A two-dimensional acceptor with heavy–light hole mixing

In effective atomic units H = ½p² + 0.2[(p_x² − p_y²)σ_x + 2p_xp_yσ_y] − ½σ_z − 1/r, with Pauli matrices σ for the two hole subbands. Enclose E, the second level with F_z = L_z + σ_z = −1, in the 2D continuum.

Bounds are rounded outwards (lower ones down, upper ones up), and each ε up to which W ≥ 0 is proved is rounded down. Gaps and percentages come from the printed numbers.

The bands' inverse masses are 0.6 and 1.4. At p = 0 the states σ_z = 1, −1 have energies −0.5 and 0.5, so the lowest edge is E₀ = −0.5. The kinetic energy is ½p·Gp for a 4×4 matrix G, whose symmetric choice has eigenvalues 0.2, 1 (×2) and 1.8. The momenta commute, so 0.4iε_abσ_z can be added to G_ab for free, which makes them 0.6 (×3) and 2.2.

The kinetic energy is at least 0.3p², and the sector's second Coulomb level has n = 3/2, so E ≥ −1/(2·0.6·1.5²) − 0.5 ≥ −0.87038.

To prove E ≥ ε, show that H − ε has at most one negative eigenvalue. For a share t of the kinetic energy, write H − ε = [t(p² + λ²)/2 − 1/r] + W. The bracket is diagonal in the Sturmians, which are Coulomb functions with the common exponent λ and ⟨1/r⟩ = 1. Its entries are tλn − 1, with n = radial nodes + |m| + ½, so only the first few are negative. W is a sum of squares ‖Xψ‖². Projecting each Xψ on a few Sturmians can only lower it, and leaves a finite matrix (Bazley–Fox).

Take t = 0.59, λ = 1 and ε = −0.79501, so that W = ½p·(G − 0.59)p + diag(0.00001, 1.00001). Drop the last term, which is positive. Let c₁ to c₁₀ be ψ's coefficients on (n, m, spin) = (1/2, 0, ↓), (3/2, 0, ↓), (5/2, 0, ↓), (5/2, −2, ↑), (7/2, 0, ↓), (7/2, −2, ↑), (9/2, 0, ↓), (9/2, −2, ↑), (11/2, 0, ↓), (11/2, −2, ↑). The bracket is nonnegative on all others, and on these it gives
  −0.705c₁² − 0.115c₂² + 0.475c₃² + 0.475c₄² + 1.065c₅² + 1.065c₆² + 1.655c₇² + 1.655c₈² + 2.245c₉² + 2.245c₁₀².
Projected on n ≤ 9/2, the term in p·(G − t)p adds
  0.09567(c₁ + (6/7)c₂ − (5/14)c₃ − 2.134c₄ − (1/2)c₅ − (10√30/41)c₆ − (9/14)c₇ − 0.9917c₈ − (5/14)c₉ − 0.5049c₁₀)²
  + 0.1757(c₂ + (3/4)c₃ + (5√6/41)c₄ − (7/12)c₅ − 1.559c₆ − (3/4)c₇ − (15√10/41)c₈ − (5/12)c₉ − 0.5891c₁₀)²
  + 0.2306(c₃ + (20√6/123)c₄ + (5/9)c₅ + 0.2969c₆ − c₇ − (20√10/41)c₈ − (5/9)c₉ − 0.7854c₁₀)²
  + 0.02447(c₄ + 0.4227c₆ − 0.06359c₈ − 0.03238c₁₀)²
  + 0.2278(c₅ + (4√30/41)c₆ − c₉ − (4√210/41)c₁₀)²
  + 0.02801(c₆ + 0.4604c₈ − 0.07659c₁₀)²
  + 0.02757(c₈ + (√21/7)c₁₀)²
  + 0.01476(c₁₀)².
The sum has the diagonal −0.609, 0.131, 0.817, 0.987, 1.45, 1.78, 2.02, 2.57, 2.59, 2.95. Eliminating c₁₀ down to c₁ gives the pivots 2.95, 2.51, 2.47, 1.88, 1.72, 1.31, 0.953, 0.653, 0.0071, −0.791. With only one negative pivot, E ≥ −0.79501.

Now every square is projected on n ≤ N + 1. The upper bound is Rayleigh–Ritz's on n ≤ N, with its own λ, and both are checked in interval arithmetic.
N | functions | λ | t | lower | upper | gap/binding | seconds, given λ
3/2 | 2 | 0.45 | 0.59 | −0.585 | 0.28 | 11 | 0.05
5/2 | 4 | 0.5 | 0.59 | −0.5826 | −0.5742 | 0.10 | 0.07
9/2 | 8 | 0.5 | 0.59 | −0.5813 | −0.57921 | 0.026 | 0.05
13/2 | 12 | 0.5 | 0.59 | −0.58082 | −0.57977 | 0.013 | 0.06
19/2 | 18 | 0.5 | 0.59 | −0.58051 | −0.580030 | 0.0060 | 0.06
27/2 | 26 | 0.5 | 0.59 | −0.58034 | −0.580081 | 0.0032 | 0.06
39/2 | 38 | 0.5 | 0.59 | −0.58023 | −0.580098 | 0.0016 | 0.06
55/2 | 54 | 0.5 | 0.59 | −0.580168 | −0.580102 | 8.2e-4 | 0.07
79/2 | 78 | 0.5 | 0.59 | −0.580137 | −0.5801049 | 4.0e-4 | 0.09
111/2 | 110 | 0.5 | 0.59 | −0.580122 | −0.5801053 | 2.1e-4 | 0.2
159/2 | 158 | 0.5 | 0.59 | −0.5801134 | −0.5801054 | 1.0e-4 | 0.3
The binding energy obeys 0.0801054 ≤ E₀ − E ≤ 0.0801134, and relative gaps use its lower end. The earlier lower bounds fall short of the best upper one by 362% (heaviest mass) and 268% (the worked projection).

At N = 159/2 and λ = 0.5, a small t leaves more Sturmians with tλn < 1, and a large t makes W ≥ 0 fail sooner:
t | 1/(tλ) | W ≥ 0 is proved up to ε = | lower
0.06 | 33.3 | −0.50750 | −0.5812
0.1 | 20.0 | −0.51250 | −0.58036
0.3 | 6.67 | −0.53750 | −0.580145
0.59 | 3.39 | −0.57375 | −0.5801134

The best Ritz function's moments (uncertified) are ⟨1/r⟩ ≈ 0.163, ⟨r⟩ ≈ 7.50, ⟨p²⟩ ≈ 0.167 and ⟨σ_z⟩ ≈ 0.997. The weights of abs(m) = 0 and 2 are 0.0014 and 0.9986.

Other levels, bounded the same way:
sector | level | lower | upper | level − E ≥ | ≤
F_z = 1 | 1 | −2.76633 | −2.76605 | −2.18623 | −2.18593
F_z = 0 | 1 | −0.743156 | −0.743148 | −0.163051 | −0.163034
F_z = 2 | 1 | −0.735798 | −0.735796 | −0.155693 | −0.155682
F_z = −1 | 1 | −1.85977 | −1.85934 | −1.27967 | −1.27922

Varying the coefficient of −σ_z:
coefficient of −σ_z | E₀ | binding at least | at most
0 | 0 | 0.274351 | 0.274436
0.25 | −0.25 | 0.081349 | 0.081360
0.5 | −0.5 | 0.080105 | 0.080114
1 | −1 | 0.078199 | 0.078237
2 | −2 | 0.041323 | 0.041328